Cluster expansion of a lattice gas on the stretched diamond lattice: how to share the energy among clusters

The infinite stretched diamond lattice has sites (0,0,0), (1,1,1), repeated with periods (2,2,0), (2,−2,0) and (2,0,2), with metric R² = x² + y² + 3z². Each site has an occupation n = 0 or 1, and H = Σ V nᵢnⱼ + Σ W nᵢnⱼnₖ − Σ μ nᵢ, counting each pair once, with couplings labelled by symmetry class. W₁ acts on every image of the triangle (0,0,0), (2,2,0), (1,1,1) (2 per site). W₂ acts on every image of the triangle (0,0,0), (1,1,1), (2,0,2) (4 per site).

class | R² | example | pairs per site
1 | 5 | (0,0,0) to (1,1,1) | 2
2 | 8 | (0,0,0) to (2,2,0) | 2

Bound the ground-state energy per site, E₀, for (V₁, V₂, W₁, W₂, μ) = (−10, 5, 2, 2, 9), (4, 3, −1, 1, 14) and (20, 20, −9, 10, 97).

With spatial averages θ = ⟨n⟩, P = ⟨nᵢnⱼ⟩ and T = ⟨nᵢnⱼnₖ⟩, the energy per site is E = 2V₁P₁ + 2V₂P₂ + 2W₁T₁ + 4W₂T₂ − μθ. If a cluster's energy ε averages to E over its symmetry images, then E₀ ≥ min ε. Equal shares divide each coefficient by the number of such terms in the cluster. Optimized shares, from a linear program, move weight between terms that are congruent under the lattice's symmetries. Consistent marginals also allow differences of congruent products that are not in H, which average to zero too. Every bound is checked exactly on all states. The clusters need not be nested, and a site's letter also stands for its value.

sites | cluster | terms in θ, P₁, P₂, T₁, T₂ | states up to symmetry
5 | a (0,0,0), b (2,2,0), c (1,1,1), d (2,0,2), e (0,2,2) | 5, 4, 2, 2, 4 | 12
6 | a (1,−1,−1), b (2,−2,0), c (0,0,0), d (3,−1,1), e (1,1,1), f (2,0,2) | 6, 6, 2, 2, 4 | 24
9 | a (0,0,0), b (2,2,0), c (−1,−1,1), d (3,−1,1), e (1,1,1), f (−1,3,1), g (3,3,1), k (2,0,2), l (0,2,2) | 9, 8, 6, 6, 4 | 110
10 | a (2,0,−2), b (1,−1,−1), c (3,1,−1), d (2,−2,0), e (0,0,0), f (4,0,0), g (2,2,0), k (3,−1,1), l (1,1,1), m (2,0,2) | 10, 12, 6, 6, 12 | 186
12 | a (−2,−2,0), b (0,0,0), c (2,2,0), d (−1,−1,1), e (1,1,1), f (0,−2,2), g (−2,0,2), k (2,0,2), l (0,2,2), m (1,−1,3), o (−1,1,3), p (0,0,4) | 12, 14, 8, 8, 16 | 1248

The 5-site cluster can be checked by hand. The table below lists its states up to symmetry, with their sums of the terms in θ, P₁, P₂, T₁, T₂, and their energies.
For (−10, 5, 2, 2, 9), equal shares for (θ, P₁, P₂, T₁, T₂) are (−9/5, −5, 5, 2, 2), which gives ε₁ ≥ −67/5. Adding −(38/15)(a + b + d + e) + (152/15)c, which averages to 0, gives ε₁′ ≥ −26/3.
For (4, 3, −1, 1, 14), equal shares are (−14/5, 2, 3, −1, 1), which gives ε₂ ≥ −28/5. Adding (2/5)(a + b + d + e) − (8/5)c, which averages to 0, gives ε₂′ ≥ −24/5.
For (20, 20, −9, 10, 97), equal shares are (−97/5, 10, 20, −9, 10), which gives ε₃ ≥ −194/5. Adding 2(a + b + d + e) − 8c, which averages to 0, gives ε₃′ ≥ −174/5.

abcde | sums of its terms | 5ε₁ | 3ε₁′ | 5ε₂ | 5ε₂′ | 5ε₃ | 5ε₃′
00000 | 0, 0, 0, 0, 0 | 0 | 0 | 0 | 0 | 0 | 0
00001 | 1, 0, 0, 0, 0 | −9 | −13 | −14 | −12 | −97 | −87
00011 | 2, 0, 1, 0, 0 | 7 | −11 | −13 | −9 | −94 | −74
00100 | 1, 0, 0, 0, 0 | −9 | 25 | −14 | −22 | −97 | −137
00101 | 2, 1, 0, 0, 0 | −43 | −3 | −18 | −24 | −144 | −174
00111 | 3, 2, 1, 1, 0 | −42 | −10 | −12 | −16 | −136 | −156
01001 | 2, 0, 0, 0, 0 | −18 | −26 | −28 | −24 | −194 | −174
01011 | 3, 0, 1, 0, 0 | −2 | −24 | −27 | −21 | −191 | −161
01101 | 3, 2, 0, 0, 1 | −67 | −25 | −17 | −21 | −141 | −161
01111 | 4, 3, 1, 1, 2 | −56 | −26 | −6 | −8 | −83 | −93
11011 | 4, 0, 2, 0, 0 | 14 | −22 | −26 | −18 | −188 | −148
11111 | 5, 4, 2, 2, 4 | −35 | −21 | 10 | 10 | 25 | 25

For (−10, 5, 2, 2, 9), take vacancies only where x − z ≡ 0 mod 3 (6-site cell, space group C2/c). Its moments (θ, P₁, P₂, T₁, T₂) are (2/3, 1/2, 1/3, 1/3, 1/3), so E₀ ≤ −26/3. The table gives a lowest state of each cluster under equal shares, and its lower bounds. Gaps, in brackets, are relative to the ordering energy (a uniformly random configuration’s energy minus this one’s), −11/2 + 26/3 = 19/6. An entry “same” repeats the bound to its left.

sites | lowest state | equal | optimized | marginals
5 | 01101 | −67/5 (149%) | −26/3 | same
6 | 101101 | −38/3 (126%) | −19/2 (26%) | same
9 | 111101111 | −44/3 (189%) | −26/3 | same
10 | 1110110111 | −178/15 (101%) | −9 (11%) | −87/10 (1.1%)
12 | 101110110111 | −341/28 (111%) | −26/3 | same

So E₀ = −26/3. On 5 sites equal shares pick 01101, which, averaged over the cluster's symmetries, gives ⟨c⟩ = 1 but ⟨a⟩ = 1/2, although these are congruent. On 10 sites optimized shares still allow 0010111010 (2/5), 1010110011 (1/5) and 1010110111 (2/5), which give ⟨bck⟩ = 1/10 but ⟨adf⟩ = 0.

For (4, 3, −1, 1, 14), take particles only where 2x + z ≡ 0, 2 mod 5 (10-site cell, space group C2/c). Its moments are (2/5, 1/10, 0, 0, 0), so E₀ ≤ −24/5. Gaps, in brackets, are relative to the ordering energy, −13/4 + 24/5 = 31/20.

sites | lowest state | equal | optimized | marginals
5 | 01001 | −28/5 (52%) | −24/5 | same
6 | 101101 | −20/3 (120%) | −5 (13%) | same
9 | 011101101 | −22/3 (163%) | −24/5 | same
10 | 1010100101 | −17/3 (56%) | −34/7 (3.7%) | −24/5
12 | 101010100101 | −41/7 (68%) | −24/5 | same

So E₀ = −24/5. On 10 sites optimized shares still allow 0010110010 (4/7), 1000110001 (1/7) and 1010100101 (2/7), which give ⟨bdl⟩ = 1/7 but ⟨abf⟩ = 1/14.

For (20, 20, −9, 10, 97), take the structure found for (4, 3, −1, 1, 14). Its moments are (2/5, 1/10, 0, 0, 0), so E₀ ≤ −174/5. Gaps, in brackets, are relative to the ordering energy, −103/4 + 174/5 = 181/20.

sites | lowest state | equal | optimized | marginals
5 | 01001 | −194/5 (44%) | −174/5 | same
6 | 101101 | −154/3 (183%) | −77/2 (41%) | same
9 | 011101101 | −164/3 (220%) | −174/5 | same
10 | 1010100101 | −251/6 (78%) | −251/7 (12%) | −713/20 (9.4%)
12 | 101010100101 | −599/14 (88%) | −174/5 | same

So E₀ = −174/5.

The linear programs for the two largest clusters took 0.08 s on 10 sites and 0.7 s on 12 sites.